The Neumann gap of a polyomino of 18 squares

· · · · · · A ·
· · · · · · B ·
· · · · C · D ·
E F G H I J K L
· M · · N · O P
Q R · · · · · ·

With ∂ψ/∂n = 0 on the boundary of these 18 unit squares, the continuum −∇² has λ₁ = 0. Bound λ₂. Refine the bounds with high-order elements.

Bounds are rounded outwards (lower ones down, upper ones up). Widths come from the printed bounds.

Let m be the mean of ψ on a square. Over adjacent pairs, Σ(m − m′)² ≤ ∫|∇ψ|², and the variance within the squares is at most ∫|∇ψ|²/π². Adding the variances between and within them gives 1/λ₂ ≤ 1/a + 1/π², where a is the gap of the squares' graph Laplacian.

Dropping OP leaves a tree. Join every pair of squares by its path. By Cauchy–Schwarz, 18/a is at most the largest total length of the paths through one link.

link | smaller side | sizes | each side's summed distances to it | total length
IJ | ABDJKLOP | 8, 10 | 17, 27 | 8×10 + 10×17 + 8×27 = 466
HI | EFGHMQR | 7, 11 | 18, 27 | 7×11 + 11×18 + 7×27 = 464
JK | ABDKLOP | 7, 11 | 10, 37 | 7×11 + 11×10 + 7×37 = 446
GH | EFGMQR | 6, 12 | 12, 38 | 6×12 + 12×12 + 6×38 = 444
FG | EFMQR | 5, 13 | 7, 50 | 5×13 + 13×7 + 5×50 = 406
FM | MQR | 3, 15 | 3, 64 | 3×15 + 15×3 + 3×64 = 282
DK | ABD | 3, 15 | 3, 52 | 3×15 + 15×3 + 3×52 = 246
MR | QR | 2, 16 | 1, 79 | 2×16 + 16×1 + 2×79 = 206
BD | AB | 2, 16 | 1, 67 | 2×16 + 16×1 + 2×67 = 182
KL | LP | 2, 16 | 1, 55 | 2×16 + 16×1 + 2×55 = 158
QR | Q | 1, 17 | 0, 95 | 17 + 95 = 112
AB | A | 1, 17 | 0, 83 | 17 + 83 = 100
LP | P | 1, 17 | 0, 71 | 17 + 71 = 88
EF | E | 1, 17 | 0, 69 | 17 + 69 = 86
KO | O | 1, 17 | 0, 57 | 17 + 57 = 74
CI | C | 1, 17 | 0, 51 | 17 + 51 = 68
IN | N | 1, 17 | 0, 51 | 17 + 51 = 68

So a ≥ 9/233 and λ₂ ≥ 0.0384. The full Laplacian has the diagonal (1, 2, 1, 2, 1, 3, 2, 2, 4, 2, 4, 2, 2, 1, 2, 2, 1, 2). With 0.0534 taken off it, the pivots are 0.947, 0.890, 0.947, 0.823, 0.947, 1.89, 1.42, 1.24, 2.08, 1.47, 2.05, 1.46, 1.04, 0.197, 1.03, −0.898, 0.947, 0.00025. Only P's is negative, so a > 0.0534 and λ₂ ≥ 0.0531. From above, try a bilinear ψ with these corner values:

  ·   ·   ·   ·   ·   · −17 −17   ·
  ·   ·   ·   ·   ·   · −17 −17   ·
  ·   ·   ·   ·  −2  −2 −15 −15   ·
 18  17  14   8   0  −4 −11 −13 −14
 18  18  16   8   0  −4 −11 −13 −14
 22  21  20   ·  −2  −2 −13 −13 −13
 22  22  21   ·   ·   ·   ·   ·   ·

Summed from A to R, ∫|∇ψ|² = (0 + 24 + 40 + 64 + 4 + 52 + 304 + 384 + 96 + 294 + 24 + 6 + 88 + 40 + 16 + 4 + 4 + 12)/6 = 728/3, ∫ψ² = (10404 + 9228 + 160 + 6592 + 11344 + 9532 + 4912 + 768 + 192 + 2172 + 5196 + 6564 + 12700 + 160 + 5632 + 6322 + 17032 + 15882)/36 = 31198/9 and ∫ψ = −1/4. Without its mean, ψ gives λ₂ ≤ 0.0701. On triangles of diameter h, Crouzeix–Raviart elements with Liu's correction, and conforming linear ones, give these lower and upper bounds:

h | edges | lower | upper | width/upper | time
1 | 126 | 0.0561 | 0.0703 | 20% | 9 ms
1/2 | 468 | 0.0599 | 0.0657 | 8.8% | 20 ms
1/4 | 1800 | 0.0616 | 0.0639 | 3.6% | 40 ms
1/8 | 7056 | 0.06229 | 0.06320 | 1.4% | 0.3 s (also bounding λ₃ to λ₆)

The finest mesh also proves λ₃ ≥ ρ = 0.245. For a normalized trial state u of energy Λ < ρ and a field σ with div σ = −Λu and σ·n = 0 on the walls, let η² = ∫|σ − ∇u|². Lehmann–Goerisch gives 1/λ₂ ≤ 1/Λ + ρη²/(Λ²(ρ − Λ)).

degree | triangles | η² | lower | upper Λ | width/upper | time
2 | 72 | 0.0019 | 0.0616 | 0.0641 | 3.9% | 20 ms
3 | 312, graded | 2.3×10⁻⁵ | 0.062725 | 0.0627568 | 0.051% | 50 ms
4 | 552, graded | 6.7×10⁻⁷ | 0.06273964 | 0.06274055 | 0.0015% | 0.1 s